Freezing one spin at a time: a lower bound for the dianion of 1,3,5-trivinylbenzene in the Hubbard model

The neutral parent is C₁₂H₁₂, with the SMILES C=Cc1cc(C=C)cc(C=C)c1. Its 12 carbons, numbered in that order, have one π orbital each, and the 12 bonds are 1–2–…–7, 8–9–10–11, 3–12, 5–8 and 9–12. The Hamiltonian is H = −t Σ hᵢⱼ + U Σ nᵢ↑nᵢ↓, where hᵢⱼ = Σσ (c†ᵢσ cⱼσ + h.c.) hops along a bond. Here t = 1 and U = 2, so energies are in units of t.

We bound E₀, the lowest energy of this finite lattice model with 14 π electrons, from below using only 12×12 matrices.

Bounds are rounded outwards (lower ones down, upper ones up), unless marked “about”. Gaps and percentages come from the printed numbers.

The Hückel levels are ±2.288, ±1.618 (twice), ±0.874 and ±0.618 (twice), so 14 free electrons leave an open shell, with two in the two orbitals at 0.618. Minimizing the one-body part and the interaction separately gives about −10.03. From above, the best determinant found, with Sᶻ = 1, gives −6.101 and a Lanczos vector of spin 1 over 627,264 determinants gives E₀ ≤ −6.768, a correlation energy of 0.667.

Every multiplet has a state with seven electrons of each spin. Write H = H↑ + H↓, where H↑ has the up spins' one-body terms and half of the interaction. The down electrons don't move in H↑ (a Falicov–Kimball model), so its minimum is found by freezing them on seven atoms, raising those by 1, and filling the lowest seven levels. H↓ has the same minimum. There are 792 patterns, in 152 symmetry classes, and all were bounded in interval arithmetic in 0.01 s. These are the lowest eight and the highest two. A bond is cut if just one of its ends holds a frozen electron.

frozen on | equivalent patterns | bonds cut | moving electrons there | energy ≥
{1, 2, 3, 5, 6, 7, 9} | 3 | 7 | 2.99 | −3.6743
{1, 2, 3, 5, 6, 8, 10} | 6 | 7 | 3.04 | −3.6596
{1, 3, 5, 6, 8, 9, 10} | 3 | 8 | 3.02 | −3.6454
{1, 2, 3, 5, 6, 8, 9} | 6 | 6 | 3.05 | −3.6415
{2, 3, 4, 6, 8, 9, 10} | 3 | 8 | 3.02 | −3.6328
{1, 3, 5, 6, 7, 8, 9} | 6 | 7 | 3.03 | −3.6276
{1, 2, 3, 4, 5, 7, 9} | 6 | 7 | 2.99 | −3.6249
{1, 2, 3, 5, 7, 8, 9} | 6 | 7 | 3.03 | −3.6218
{1, 3, 4, 7, 8, 11, 12} | 3 | 8 | 3.49 | −3.1587
{1, 2, 4, 7, 8, 11, 12} | 3 | 9 | 3.52 | −3.1452

With {1, 2, 3, 5, 6, 7, 9} frozen, the filled levels are −1.795, −1.235, −0.879, −0.548, 0 (twice) and 0.782, and the next is 1.347. Before rounding, the filled levels add up to the table's first energy, so E₀ ≥ 2×(−3.6743) = −7.3486. That closes 82% of the distance from −10.03 to the upper bound and leaves 87% of the correlation energy.

Nothing yet makes the frozen and the moving electrons share one density, as the two spins do at Sᶻ = 0 in any multiplet. Adding Σ wᵢ(nᵢ↑ − nᵢ↓) to H↑ and subtracting it from H↓ leaves H unchanged, and keeps the halves mirror images. A moving electron now pays wᵢ and a frozen one −wᵢ. The table gives mean densities per spin and atom for the pattern above, each rounded on its own, and tuned values of w, with w₁ = 0.

equivalent atoms | frozen | moving | trial state | w
1, 7, 11 | 2/3 | 0.59 | 0.59 | 0
2, 6, 10 | 2/3 | 0.61 | 0.56 | −0.05
3, 5, 9 | 1 | 0.38 | 0.57 | −0.07
4, 8, 12 | 0 | 0.75 | 0.61 | 0

lowest patterns now | bonds cut | filled levels' sum ≥ | Σw over the pattern | energy ≥
{1, 3, 4, 5, 7, 8, 9} | 7 | −3.7720 | −0.21 | −3.5620
{1, 2, 3, 6, 7, 8, 10} | 7 | −3.7786 | −0.22 | −3.5586
{1, 3, 4, 5, 8, 9, 11} | 7 | −3.7685 | −0.21 | −3.5585
{1, 3, 5, 6, 7, 8, 9} | 7 | −3.8168 | −0.26 | −3.5568
{1, 2, 3, 4, 6, 8, 10} | 8 | −3.7738 | −0.22 | −3.5538
{1, 2, 3, 4, 5, 7, 9} | 7 | −3.8131 | −0.26 | −3.5531

So E₀ ≥ 2×(−3.5620) = −7.1240, and the gap shrinks by 39%, to 53% of the correlation energy. For other U and electron numbers N the same steps give:

U | N | a lowest pattern at w = 0 | bonds cut | E₀ ≥ | with tuned w | E₀ ≤ (determinant)
−4 | 14 | {1, 2, 4, 6, 8, 10, 12} | 11 | −35.321 | −35.158 | −33.122
0.5 | 14 | {1, 2, 3, 5, 6, 8, 10} | 7 | −12.227 | −12.179 | −12.035
4 | 14 | {1, 2, 3, 5, 6, 7, 9} | 7 | −1.822 | −1.446 | 0.845
8 | 14 | {2, 3, 4, 5, 6, 8, 9} | 5 | 7.607 | 8.144 | 11.032
16 | 14 | {2, 3, 4, 5, 6, 8, 12} | 4 | 24.356 | 24.988 | 27.805
2 | 12 | {1, 3, 5, 7, 9, 11} | 12 | −10.653 | −10.653 | −9.279
2 | 16 | {1, 2, 3, 4, 5, 8, 9, 12} | 2 | −3.475 | −3.080 | −2.115